Raising a lower bound a few Pauli strings at a time: 8 electrons in 6 orbitals of oxaziridine

Oxaziridine (CH₃NO, SMILES C1NO1). Bond lengths in Å: C–N 1.41; C–H4 1.09. We keep 8 electrons in 6 localized RHF/6-31G* orbitals, and freeze the other 16. Filled in the mean field: 1 = sp(O), 2 = σ(C–N), 3 = σ(C–H4), 4 = sp(N). Empty: 5 = σ*(C–N), 6 = σ*(C–H4).

We keep only the states in which each of the orbital pairs (2, 5) and (3, 6) holds one up and one down electron. Orbitals 1 and 4 stay full. Each electron is then a qubit, which is 0 in the first orbital of its pair and 1 in the second. Qubits 1 and 2 are the pairs' up electrons, and 3 and 4 their down electrons. Leaving out states can only raise the energy, so a lower bound for these qubits is not one for the whole active space. In Pauli strings, with rounded coefficients in millihartree and without its constant or any very small terms, H is defined as the average of this sum and its image under the exchange of qubits 1 ↔ 3 and 2 ↔ 4:
33 X1 − 887 Z1 + 3 X2 − 885 Z2 + 49 X1X2 − 6 Z1X2 + 166 X1X3 − 35 X1Z3 + 18 Z1Z3 + 76 X1X4 − 15 Z1X4 + 157 X2X4 + 17 X2Z4 + 15 Z2Z4

E₀ is the lowest eigenvalue of this H. Its energy is linear in the moments, the expectation values of Pauli strings. As H is real, we can take the state to be real, so that strings with an odd number of Y's have moment zero. We also average the state over the exchange, so that a string and its image have the same moment. Minimizing ⟨H⟩ over all values of the moments that meet a chosen set of necessary conditions is a semidefinite program, and gives a lower bound (the moment or sum-of-squares hierarchy, or bootstrap).

The conditions that we impose are:
- Box bounds: every moment is within ±1.
- The square O†O has ⟨O†O⟩ ≥ 0 for every real combination O of the operators in a chosen basis, so that their moment matrix ⟨A†B⟩ is positive semidefinite. The basis can hold 1 and any string, times i if it has an odd number of Y's. Products follow from X² = Y² = Z² = 1, XY = iZ, YZ = iX and ZX = iY. A moment enters the program when it first appears in H or in a condition, so a larger basis can bring new unknowns. So we test a candidate on the known part of its matrix, leaving out the operators whose products with it are new moments.

This H is small enough to diagonalize, so we do that first. To make a trial state, we take the main kets of the exact lowest state, and optimize and round their amplitudes. This trial state, which we don't normalize, gives an upper bound. Its kets give the qubits in order, with Z = 1 on 0 and Z = −1 on 1.
ψ = 100|0000⟩ − 9|1010⟩ − 9|0101⟩ − 2|0110⟩ − 2|1001⟩ + |1111⟩
Its energy is U ≈ −1769.492, and its correlation energy, counted from its first ket, is 30. By the gap we mean U minus the lower bound, and by a gain or loss a rise or fall of the lower bound. We also use E₀ to judge our progress and decide when to stop.

We start with these operators in the basis:
Basis: 1
The bound is then −2362.

At each step we look for single operators or small groups that would rule out the current minimizer, and shortlist them, mainly by cheap estimates that use ψ. We try each candidate by solving again, and keep the one that raises the bound most per operator. Those that we show or work through are picked afterwards: the winner, and a sample that favours large gains and violations. Choices are made before rounding, and ties or very near ties are broken arbitrarily. Gains, losses and computed bounds follow from the rounded gaps, so a very small gain or loss shows as zero. Moments, matrix entries, weights and other diagnostics are each rounded from unrounded values, so they can disagree in the last digits, or show as zero when small. Numbers are computed in floating point unless they are called proved. Proved bounds are rounded outwards, and the windows between them come from the printed numbers, as do percentages. By the minimizer we mean the optimal moments, taken near their analytic centre if they aren't unique.

The dual solution is a certificate: it writes ⟨H⟩ as the bound plus nonnegative terms, such as weighted squares. A term's slack is its value in ψ, so the slacks add up to the gap and show where the bound, or ψ, falls short. In a tight certificate, an operator's square can therefore have a large weight only if the operator nearly annihilates ψ. A certificate's split into squares isn't unique, so squares that we quote in different places can come from different splits. In tables, O combines the new operators, and perhaps some already in the basis, so that its square has a negative average at the minimizer.

Step 1. The gap is 593. We try 22 candidates, and show 9.
Terms with most slack, taking at most one from each block: 166(1 + ⟨X1X3⟩) has 136; 157(1 + ⟨X2X4⟩) has 129.
The off-diagonal moments that lower the minimizer's energy most, relative to ψ, are ⟨X1X3⟩ = −1 (−0.18 in ψ; coefficient 166 in ⟨H⟩, counting every term with this moment), ⟨X2X4⟩ = −1 (−0.18 in ψ; coefficient 157 in ⟨H⟩), ⟨X1X4⟩ = −1 (−0.04 in ψ; coefficient 76 in ⟨H⟩) and ⟨X1X2⟩ = −1 (0.01 in ψ; coefficient 49 in ⟨H⟩).
add | O | ⟨O†O⟩ | in ψ | gain
X1, X2, X1X2X4 | X1 + X2 + X1X2X4 | −3.0 | 2.6 | 98
X1, Z3, X1X3 | X1 − 0.8 Z3 + 0.8 X1X3 + 1 | −5.1 | 1.4 | 213
X1, X4, X1X3X4 | X1 + X4 + X1X3X4 | −3.0 | 2.6 | 104
X1, X1X3, X1Z3 | X1 + 0.8 X1X3 − 0.8 X1Z3 + 1 | −5.1 | 1.4 | 68
X1, X1X3, iY1X3 | X1 + X1X3 + iY1X3 | −3.0 | 1.0 | 213
Z1, iY1X3 | Z1 + 0.7 iY1X3 − 0.7 | −0.82 | 0.35 | 151
X2, Z1X2, X2X4 | X2 − Z1X2 + X2X4 + 1 | −8.0 | 1.7 | 24
X2, X2Z3, X2X4 | X2 − X2Z3 + X2X4 + 1 | −8.0 | 1.7 | 24
Z2, iY2X4 | Z2 + 0.7 iY2X4 − 0.7 | −0.82 | 0.35 | 144
We keep Z1 and iY1X3. To see why Z1 and the constant go together, note that Z1|0000⟩ = |0000⟩. So this ket of ψ is annihilated by Z1 − 1. Its square averages to 0.034 in ψ, against 1.0 for Z1 alone. The new certificate has Z1 in the square of Z1 + 0.18 iY1X3 − 0.98, with weight 451, and its cross terms with Z1 supply all of the coefficient 166 of ⟨X1X3⟩ in ⟨H⟩.

Step 2. The gap is 442. We try 31 candidates, and show 10.
Off the diagonal, the energy is lowered most by ⟨X2X4⟩ = −1 (−0.18 in ψ; coefficient 157 in ⟨H⟩), ⟨X1X4⟩ = −1 (−0.04 in ψ; coefficient 76 in ⟨H⟩) and ⟨X1X2⟩ = −1 (0.01 in ψ; coefficient 49 in ⟨H⟩).
The minimizer has ⟨X1X2⟩ = −1 (0.01 in ψ; coefficient 49 in ⟨H⟩), ⟨X1Z3⟩ = 1 (0.00 in ψ; coefficient −35 in ⟨H⟩) and ⟨Z1X4⟩ = 1 (0.00 in ψ; coefficient −15 in ⟨H⟩). For O = X1 + iY1X3 + iY1X4,
⟨O†O⟩ = 3 − 2⟨X1Z3⟩ − 2⟨Z1X4⟩ + 2⟨X1X2⟩ = 3.00 − 2.00 − 2.00 − 2.00 = −3.00, against 3.0 in ψ.
Adding X1 and iY1X4 would constrain ⟨X1X4⟩, ⟨X1X2⟩, ⟨X1Z3⟩, ⟨X1⟩ and ⟨Z1X4⟩, whose box-bound terms have slack 73 + 49 + 35 + 33 + 15 = 205. They gain 146, and separately they gain 27 and 87.
Other candidates:
add | O | ⟨O†O⟩ | in ψ | gain
iY1 | iY1 + 0.8 Z1 + 0.8 iY1X3 | −1.2 | 2.1 | 33
X2 | Z1 − X2 − 1 | −3.0 | 1.0 | 6
X2, X3, X4 | X2 + X3 + X4 + 1 | −8.0 | 3.6 | 188
Z2, iY2X4 | Z2 + 0.7 iY2X4 − 0.7 | −0.82 | 0.35 | 143
iY1X2 | iY1X2 + 0.8 Z1 + 0.8 iY1X3 | −1.2 | 2.0 | 57
Z1X2 | Z1 + Z1X2 − 1 | −3.0 | 1.0 | 6
iY1Z3 | Z1 − 0.7 iY1Z3 − 0.7 | −0.80 | 0.60 | 34
Z1X3 | Z1 + Z1X3 − 1 | −3.0 | 1.0 | 62
iY1X4 | iY1X4 + 0.8 Z1 + 0.8 iY1X3 | −1.2 | 2.0 | 87
We keep iY1X4.

Step 3. The gap is 355. We try 44 candidates, and show 7.
(a) The minimizer has ⟨X2X4⟩ = −1 (−0.18 in ψ; coefficient 157 in ⟨H⟩) and ⟨Z2⟩ = 1. For O = Z2 + 0.7 iY2X4 − 0.7,
⟨O†O⟩ = 1.98 + 1.4⟨X2X4⟩ − 1.4⟨Z2⟩ = 1.98 − 1.40 − 1.40 = −0.82, against 0.35 in ψ.
Adding Z2 and iY2X4 would bring in the new moments ⟨Y1Y2⟩, ⟨Z1Z2⟩ and ⟨Y1Y2X3X4⟩, and constrain ⟨X2X4⟩ and ⟨Z2⟩, whose box-bound terms have slack 129 + 15 = 144. They gain 143, though neither helps alone.
(b) The minimizer has ⟨X1⟩ = −1 (0.00 in ψ; coefficient 33 in ⟨H⟩), ⟨X1Z3⟩ = 1 (0.00 in ψ; coefficient −35 in ⟨H⟩) and ⟨Z1⟩ = 0.99. For O = Z1 + Z1X3 − 1,
⟨O†O⟩ = 3 + 2⟨X1⟩ − 2⟨Z1⟩ − 2⟨X1Z3⟩ = 3.00 − 2.00 − 1.98 − 2.00 = −2.98, against 1.0 in ψ.
Adding Z1X3 would bring in the new moment ⟨X1X2X3⟩, and constrain ⟨X1Z3⟩ and ⟨X1⟩, whose box-bound terms have slack 35 + 33 = 68. It gains 64.
Gains from other candidates: X1 → 59; iY1 → 36; Z3 and X1Z3 → 100; iY1X2 → 37; Z1Z3 → 36.
We keep Z2 and iY2X4. Note that Z2|0000⟩ = |0000⟩. So this ket of ψ is annihilated by Z2 − 1. Its square averages to 0.034 in ψ, against 1.0 for Z2 alone. The new certificate has Z2 in the square of Z2 + 0.17 iY2X4 − 0.98, with weight 449, and its cross terms with Z2 supply all of the coefficient 157 of ⟨X2X4⟩ in ⟨H⟩.

Step 4. The gap is 211.9. We try 50 candidates, and show 12.
(a) The minimizer has ⟨X1X2⟩ = −1 (0.01 in ψ; coefficient 49 in ⟨H⟩), ⟨X1⟩ = −1 (0.00 in ψ; coefficient 33 in ⟨H⟩) and ⟨X2⟩ = −1 (0.00 in ψ; coefficient 3 in ⟨H⟩). For O = iY1 + iY1X3 + iY1X4,
⟨O†O⟩ = 3 + 2⟨X1⟩ + 2⟨X2⟩ + 2⟨X1X2⟩ = 3.00 − 2.00 − 2.00 − 2.00 = −3.00, against 3.0 in ψ.
Adding iY1 would bring in the new moment ⟨Y1Y2X4⟩, and constrain ⟨X1⟩ and ⟨X2⟩, whose box-bound terms have slack 33 + 3 = 36. It gains 35.6.
(b) The minimizer has ⟨X1Z3⟩ = 1 (0.00 in ψ; coefficient −35 in ⟨H⟩) and ⟨Z1⟩ = 0.99. For O = Z1 − X3 − 1,
⟨O†O⟩ = 3 − 2⟨X1Z3⟩ − 2⟨Z1⟩ + 2⟨X1⟩ = 3.00 − 2.00 − 1.98 − 2.00 = −2.98, against 1.0 in ψ.
Adding X3 would bring in the new moment ⟨X1Z4⟩, and constrain ⟨X1Z3⟩ and ⟨X1⟩, whose box-bound terms have slack 35 + 33 = 68. It gains 66.2.
Gains from other candidates: X1 → 59.3; X2 → 8.8; iY2 → 3.0; X4 → 30.2; Z1X3 → 63.9; Z1Z3 → 36.0; iY2Z4 → 16.9; X1Z2Z3 → 28.1; X1Z2X4 → 14.5; X1Z3X4 → 13.7.
We keep X3. The new certificate has X3 in the square of Z1 + 0.18 iY1X3 − 0.05 X3 − 0.95 + …, with weight 388, and its cross terms with X3 supply all of the coefficient 33 of ⟨X1⟩ in ⟨H⟩.

Step 5. The gap is 145.7. We try 50 candidates, and show 10.
Terms with most slack: 18(1 + ⟨Z1Z3⟩) has 36; 15(1 + ⟨Z2Z4⟩) has 30; the square of Z1 + 0.97 iY1X3 + 0.88 iY1X4 − 0.97 + … with weight 14 has 18.
Off the diagonal, the energy is lowered most by ⟨X1X2⟩ = −1 (0.01 in ψ; coefficient 49 in ⟨H⟩), ⟨X1Z3⟩ = 1.00 (0.00 in ψ; coefficient −35 in ⟨H⟩) and ⟨X2Z4⟩ = −1 (0.00 in ψ; coefficient 17 in ⟨H⟩).
The minimizer has ⟨Z2Z4⟩ = −1 (1.00 in ψ) and ⟨X1X2⟩ = −1 (0.01 in ψ; coefficient 49 in ⟨H⟩). For O = iY1X3 + 0.7 iY1X4 + 0.7 iY1Z2X3Z4,
⟨O†O⟩ = 1.98 + 1.4⟨X1X2⟩ + 1.4⟨Z2Z4⟩ = 1.98 − 1.40 − 1.40 = −0.82, against 3.4 in ψ.
Adding iY1Z2X3Z4 would bring in the new moments ⟨X1Y2Y3X4⟩ and ⟨X1Z2X3Z4⟩, and constrain ⟨Z2Z4⟩, whose box-bound term has slack 30. It gains 11.9.
Other candidates:
add | O | ⟨O†O⟩ | in ψ | gain
X1 | X1 + iY1X3 + iY1X4 | −3.0 | 3.0 | 13.1
Z3, X4 | Z1 + Z3 − X4 − 1 | −8.0 | 2.1 | 77.4
X4 | Z1 − X4 − 1 | −3.0 | 1.0 | 30.2
iY1X2 | Z1 + 0.7 iY1X2 − 0.7 | −0.81 | 0.61 | 35.7
Z1Z3 | Z1 − Z1Z3 − 1 | −3.0 | 1.1 | 37.1
X2Z3 | X3 + X2Z3 − 1.4 | −1.6 | 4.0 | 12.5
iY2Z4 | Z2 + 0.7 iY2Z4 − 0.7 | −0.80 | 0.60 | 16.8
Y1Z2Y4 | iY1X4 + 0.7 iY1X3 + 0.7 Y1Z2Y4 | −0.82 | 3.4 | 11.9
Z1Z2X4 | Z1 − Z2 + Z1Z2X4 | −3.0 | 1.1 | 33.6
We keep Z3 and X4. Note that Z3|0000⟩ = |0000⟩. So this ket of ψ is annihilated by Z3 − 1. Its square averages to 0.034 in ψ, against 1.0 for Z3 alone. The new certificate has Z3 in the square of Z3 + 0.3 Z1 − 0.1 X4 − 1.3 + …, with weight 30, and its cross terms with Z3 supply all of the coefficient −6 of ⟨Z1X2⟩ in ⟨H⟩.

Step 6. The gap is 68.3. We try 50 candidates, and show 13.
(a) The minimizer has ⟨Z2Z4⟩ = −1 (1.00 in ψ), ⟨Z1Z2⟩ = 0.98 and ⟨Z1Z4⟩ = 0.98. For O = Z2 − Z3 − Z2Z3Z4,
⟨O†O⟩ = 3 − 2⟨Z1Z4⟩ − 2⟨Z1Z2⟩ + 2⟨Z2Z4⟩ = 3.00 − 1.96 − 1.96 − 2.00 = −2.92, against 1.1 in ψ.
Adding Z2Z3Z4 would bring in 4 new moments, and constrain ⟨Z2Z4⟩, whose box-bound term has slack 30. It gains 30.1.
(b) The minimizer has ⟨Z2⟩ = 0.98. For O = Z2 + Z4 − 1,
⟨O†O⟩ = 3 + 2⟨Z2Z4⟩ − 4⟨Z2⟩ = 3.00 − 2.00 − 3.92 = −2.92, against 1.1 in ψ.
Adding Z4 would bring in the new moments ⟨X1Z2⟩, ⟨Y1Y4⟩ and ⟨Y2Y4⟩, and constrain ⟨Z2Z4⟩, whose box-bound term has slack 30. It gains 29.2.
Gains from other candidates: iY1X2 → 33.3; iX1Y3 → 31.7; Y1Y3 → 31.1; iZ2Y4 → 11.9; iZ2Y4, iZ3Y4 and Z2Z3X4 → 53.9; Z2Z4 → 30.1; Z3X4 → 26.0; X1Z2X3 → 3.8; Z1Z2Z4 → 29.8; X1Z3X4 → 25.4; iY1Z3X4 → 25.8.
We keep iY1X2.

Step 7. The gap is 35.0. We try 50 candidates, and show 6.
Terms with most slack: 15(1 + ⟨Z2Z4⟩) has 30.
Off the diagonal, the energy is lowered most by ⟨Z1X4⟩ = 0.45 (0.00 in ψ; coefficient −15 in ⟨H⟩), ⟨X1Z3⟩ = 0.11 (0.00 in ψ; coefficient −35 in ⟨H⟩) and ⟨Z1X2⟩ = 0.59 (0.00 in ψ; coefficient −6 in ⟨H⟩).
add | O | ⟨O†O⟩ | in ψ | gain
Z4 | Z2 + Z4 − 1 | −2.9 | 1.1 | 29.2
iZ1Y2 | Z2 − 0.6 iZ1Y2 + 0.4 iY2X4 − 0.8 | −0.48 | 0.44 | 0.3
Y1Y4, iY1Z2X4 | iY1X4 − Y1Y4 − iY1Z2X4 | −2.9 | 1.1 | 31.0
Z2Z4 | Z2 − Z2Z4 − 1 | −2.9 | 1.1 | 30.1
Z1Z2Z4 | Z1 − Z2 + Z1Z2Z4 | −2.8 | 1.1 | 28.5
Z2Z3Z4 | Z2 − Z3 − Z2Z3Z4 | −2.8 | 1.1 | 28.4
We keep Z2Z4. Note that Z2Z4|0000⟩ = Z2|0000⟩. So this ket of ψ is annihilated by Z2Z4 − Z2. Its square averages to 0.034 in ψ, against 1.0 for Z2Z4 alone. The new certificate has Z2Z4 in the square of Z2 − 0.75 Z2Z4 + 0.17 iY2X4 − 0.24 + …, with weight 42.

If a square averages to −v at the minimizer, forcing it up to zero should raise the bound by about kv²/2, where k is its stiffness. A new operator often gains more than that, since it allows other squares too. One extra solve gives the stiffness of every square: 1/k = gᵀ(∇²Φ)⁻¹g, where g is the gradient of that average with respect to the independent moments, and Φ = −μ Σ log det is the interior-point solver's barrier, summed over the blocks and scalar inequalities, at the central path's point with μ = gap/200. These estimates can be a poor guide, so we leave them out at steps where box bounds account for much of the gap, and out of a step's table, or its set of worked examples, if that has an estimate far above the gap.

Step 8. The gap is 4.85. We try 50 candidates, and show 6.
Terms with most slack: the square of Z1 + 0.21 iY1X3 − 0.11 Z3 − 0.83 + … with weight 280 has 2.2.
Off the diagonal, the energy is lowered most by ⟨X1Z3⟩ = 0.11 (0.00 in ψ; coefficient −35 in ⟨H⟩), ⟨X1X3⟩ = −0.195 (−0.179 in ψ; coefficient 166 in ⟨H⟩), ⟨X1X4⟩ = −0.072 (−0.040 in ψ; coefficient 76 in ⟨H⟩) and ⟨Z1X2⟩ = 0.19 (0.00 in ψ; coefficient −6 in ⟨H⟩).
add | lowest eigenvector of the enlarged matrix | eigenvalue −v | eigenvector's square in ψ | k | kv²/2 | gain
X2, iY2Z4 | 0.6 Z1 − 0.6 X2 − 0.5 iY2Z4 − 0.2 Z2 + … | −0.11 | 0.018 | 210 | 1.3 | 1.29
iX1Y3 | 0.5 Z3 + 0.5 iX1Y3 − 0.5 iY1X3 − 0.5 Z1 + … | −0.25 | 0.013 | 74 | 2.3 | 1.65
Y1Y3 | 0.6 Z1 + 0.5 iY1X3 − 0.5 Y1Y3 − 0.3 + … | −0.15 | 0.010 | 150 | 1.7 | 1.58
Z2Z3X4 | 0.5 Z2 − 0.5 Z2Z3X4 + 0.5 X4 − 0.5 Z3 + … | −0.16 | 0.023 | 91 | 1.2 | 0.75
Z2Z3Z4 | 0.8 Z3 − 0.6 Z2Z3Z4 − 0.1 X4 − 0.1 + … | −0.021 | 0.025 | 1800 | 0.40 | 0.57
X1Z2X3Z4 | 0.6 Z3 − 0.5 iY1X3 − 0.5 X1Z2X3Z4 − 0.3 Z2Z4 + … | −0.15 | 0.020 | 190 | 2.1 | 1.57
We keep iX1Y3.

Step 9. The gap is 3.20. We try 50 candidates, and show 10.
Terms with most slack: the square of Z1 + 0.27 iY1X3 − 0.13 Z2 − 0.91 + … with weight 357 has 2.1.
Off the diagonal, the energy is lowered most by ⟨X1Z3⟩ = 0.09 (0.00 in ψ; coefficient −35 in ⟨H⟩), ⟨X1X4⟩ = −0.08 (−0.04 in ψ; coefficient 76 in ⟨H⟩), ⟨Z1X4⟩ = 0.05 (0.00 in ψ; coefficient −15 in ⟨H⟩) and ⟨X1X2⟩ = −0.007 (0.007 in ψ; coefficient 49 in ⟨H⟩).
add | eigenvector | −v | in ψ | k | kv²/2 | gain
X2 | 0.7 Z1 − 0.4 Z2Z4 − 0.4 Z2 − 0.1 X2 + … | −0.0092 | 0.017 | 3500 | 0.15 | 0.38
Y1Y4 | 0.6 Z1 + 0.5 iY1X4 − 0.5 Y1Y4 − 0.3 Z2 + … | −0.053 | 0.0013 | 530 | 0.74 | 1.13
iX2Y3, Y2Y3Z4 | 0.6 Z3 + 0.5 iX2Y3 − 0.5 Y2Y3Z4 − 0.3 + … | −0.057 | 0.0059 | 480 | 0.78 | 1.49
iY2X3 | 0.8 Z2 − 0.4 Z1 + 0.06 iY2X3 − 0.4 + … | −0.0042 | 0.0024 | 80000 | 0.71 | 1.34
Z3X4 | 0.5 Z3X4 − 0.5 X4 + 0.4 Z3 − 0.6 + … | −0.052 | 0.015 | 260 | 0.35 | 0.30
iX1Z2Y4 | 0.5 Z2Z4 − 0.5 Z1 + 0.5 iX1Z2Y4 − 0.5 iY1X4 + … | −0.083 | 0.010 | 190 | 0.65 | 1.00
iZ1Y2Z4 | 0.8 Z2Z4 − 0.1 Z1 − 0.08 iZ1Y2Z4 − 0.6 + … | −0.0050 | 0.0081 | 13000 | 0.16 | 0.26
X1Z3X4 | 0.6 Z2Z4 − 0.5 X1Z3X4 − 0.5 iY1X4 − 0.3 Z3 + … | −0.057 | 0.0080 | 540 | 0.88 | 0.99
iY2X3Z4 | 0.8 Z2Z4 − 0.3 Z1 + 0.07 iY2X3Z4 − 0.5 + … | −0.0032 | 0.0053 | 30000 | 0.15 | 0.29
Z2Z3X4 | 0.6 Z2 − 0.5 Z2Z3X4 + 0.5 X4 − 0.5 Z3 + … | −0.069 | 0.021 | 220 | 0.52 | 0.44
We keep iY2X3. The new certificate has iY2X3 in the square of Z2 + 0.17 iY2X4 + 0.04 iY2X3 − 0.99 + …, with weight 415, and its cross terms with iY2X3 supply 32 of the coefficient 76 of ⟨X1X4⟩ in ⟨H⟩.

Step 10. The gap is 1.863. We try 51 candidates, and show 6.
add | eigenvector | −v | in ψ | k | kv²/2 | gain
iY2, X2Z4 | 0.6 Z2 − 0.5 iY2 − 0.5 X2Z4 − 0.3 + … | −0.021 | 0.0025 | 920 | 0.20 | 0.208
iY3 | 0.5 Z1 − 0.5 X3 − 0.4 iY3 + 0.4 iY1X3 + … | −0.020 | 0.012 | 1400 | 0.28 | 0.414
iX2Y3 | 0.5 Z3 + 0.5 iX2Y3 − 0.5 iY2X3 − 0.4 Z2Z4 + … | −0.049 | 0.017 | 88 | 0.11 | 0.268
iZ2Y3 | 0.7 Z1 − 0.4 X3 − 0.4 iZ2Y3 − 0.3 Z2Z4 + … | −0.014 | 0.014 | 1300 | 0.13 | 0.422
iX2Y3Z4 | 0.6 Z3 − 0.5 iY2X3 + 0.5 iX2Y3Z4 − 0.4 Z2Z4 + … | −0.048 | 0.0080 | 41 | 0.047 | 0.053
iZ2Y3Z4 | 0.6 Z1 − 0.4 X3 − 0.4 iZ2Y3Z4 + 0.4 iY1X3 + … | −0.019 | 0.011 | 440 | 0.079 | 0.695
We keep iZ2Y3Z4. The new certificate has iZ2Y3Z4 in the square of Z1 + 0.52 iY1X3 − 0.05 iZ2Y3Z4 − 1.25 + …, with weight 257.

Step 11. The gap is 1.168. We try 50 candidates, and show 12.
The minimizer has ⟨Y1Y4⟩ = −0.001 (0.04 in ψ; coefficient 0 in ⟨H⟩), ⟨Z1Z2⟩ = 0.966, ⟨Z1Z3⟩ = 0.9977 and ⟨X1X4⟩ = −0.034. For O = iX1Y3 − iY1X3 + 0.4 iX1Y2 − 0.4 iY1X2,
⟨O†O⟩ = 2.32 − 2⟨Z1Z3⟩ + 0.8⟨Y1Y4⟩ + 0.8⟨X1X4⟩ − 0.32⟨Z1Z2⟩ = 2.3200 − 1.9954 − 0.0008 − 0.0272 − 0.3091 = −0.0125, against 0.014 in ψ.
Adding iX1Y2 would bring in the new moment ⟨X1X2Z4⟩, and give the enlarged matrix the lowest eigenvalue −0.037, whose eigenvector's square has stiffness 500, which suggests a gain of 0.34. It gains 0.387.
Gains from other candidates: iY1 → 0.057; iZ1Y2 and Z1X2Z4 → 0.201; iX1Y4 → 0.300; iY1Z4 → 0.052; iX2Y3 → 0.254; Z2X4 → 0.182; Y1Y2Z3 → 0.386; Z1X2X3 → 0.201; X1X2Z4 → 0.109; iX1Y2Z4 → 0.100; iX1Z2Y4 → 0.146.
We keep iX1Y2. The new certificate has iX1Y2 in the square of Z3 + 0.34 iY1X3 − 0.29 Z2 − 0.15 iX1Y2 − 1.01 + …, with weight 93, and its cross terms with iX1Y2 supply 8.0 of the coefficient 49 of ⟨X1X2⟩ in ⟨H⟩.

Step 12. The gap is 0.781. We try 50 candidates, and show 9.
Terms with most slack: the square of Z1 − 0.98 Z2 + 0.39 Z3 + 0.39 iY1X3 + … with weight 140 has 0.50.
add | eigenvector | −v | in ψ | k | kv²/2 | gain
Z1X2 | 0.6 Z2 + 0.2 Z2Z4 + 0.07 Z1X2 − 0.8 + … | −0.0029 | 0.0053 | 6900 | 0.029 | 0.039
iZ1Y2 | 0.9 Z2 − 0.3 Z1 − 0.09 iZ1Y2 − 0.3 + … | −0.0075 | 0.0086 | 2200 | 0.062 | 0.122
iZ1Y4 | 0.6 Z2Z4 + 0.5 X4 + 0.4 iZ1Y4 − 0.3 Z3 + … | −0.049 | 0.014 | 48 | 0.058 | 0.449
Z2X4 | 0.6 Z1 + 0.5 Z2X4 − 0.5 X4 − 0.4 Z2 + … | −0.066 | 0.0092 | 42 | 0.091 | 0.229
iZ2Y4 | 0.5 X4 + 0.5 iZ2Y4 + 0.5 Z2 − 0.2 Z3 + … | −0.025 | 0.0054 | 1300 | 0.41 | 0.429
Z1X2X3 | 0.5 Z1X2X3 + 0.5 iY2X3 − 0.5 X3 − 0.5 iZ2Y3Z4 + … | −0.038 | 0.017 | 58 | 0.042 | 0.047
iX1Y2Z4 | 0.5 iX1Y2Z4 − 0.5 Z2Z4 + 0.3 Z1 + 0.3 iX1Y3 + … | −0.026 | 0.0030 | 54 | 0.018 | 0.032
Z1Z2X4 | 0.5 Z2 − 0.5 Z1Z2X4 + 0.4 X4 − 0.5 + … | −0.060 | 0.016 | 50 | 0.090 | 0.338
iZ2Z3Y4 | 0.5 Z2 + 0.5 iZ2Z3Y4 + 0.5 X4 − 0.3 Z2Z4 + … | −0.027 | 0.0076 | 320 | 0.12 | 0.420
We keep iZ1Y4.

With 15 operators added, the bound is −1769.824 and the gap is 0.332. We stop here, because little is left to gain in this way.

Putting every allowed operator into the basis would leave a gap of 0.232.

To see which of the first 11 choices still matter, we take each out of the final basis in turn:
operators | gain when added | loss if removed now
Z1, iY1X3 | 151 | 61.4
iY1X4 | 87 | 0.427
Z2, iY2X4 | 143 | 198.0
X3 | 66.2 | 68.0
Z3, X4 | 77.4 | 77.0
iY1X2 | 33.3 | 0.619
Z2Z4 | 30.1 | 30.9
iX1Y3 | 1.65 | 1.378
iY2X3 | 1.34 | 0.523
iZ2Y3Z4 | 0.695 | 0.745
iX1Y2 | 0.387 | 0.573

The sum-of-squares certificate for the conditions that we chose, rounded to rational numbers and verified in exact arithmetic, proves E₀ ≥ −1769.824. These are some of its main squares:
weight | operator | slack
436 | Z2 + 0.17 iY2X4 + 0.06 iY1X2 − 0.97 + … | 0.127
336 | Z1 + 0.24 iY1X3 + 0.1 iY1X2 − 1.01 + … | 0.141
61 | Z3 + 0.31 iX1Y2 − 0.29 iY1X2 − 1.17 + … | 0.023
7.9 | Z2Z4 + 0.91 iY1X3 − 0.88 iX1Y3 − 1 + … | 0.041
Note that Z2Z4|0000⟩ = |0000⟩. So this ket of ψ is annihilated by Z2Z4 − 1. Its square averages to 0.003 in ψ, against 1.0 for Z2Z4 alone.

With the trial state, we have proved −1769.824 ≤ E₀ ≤ −1769.491, a window of 0.333, or 1.1% of ψ's correlation energy. Our earlier diagonalization gave E₀ ≈ −1769.724, so the lower bound is off by 0.100 and the upper by 0.233.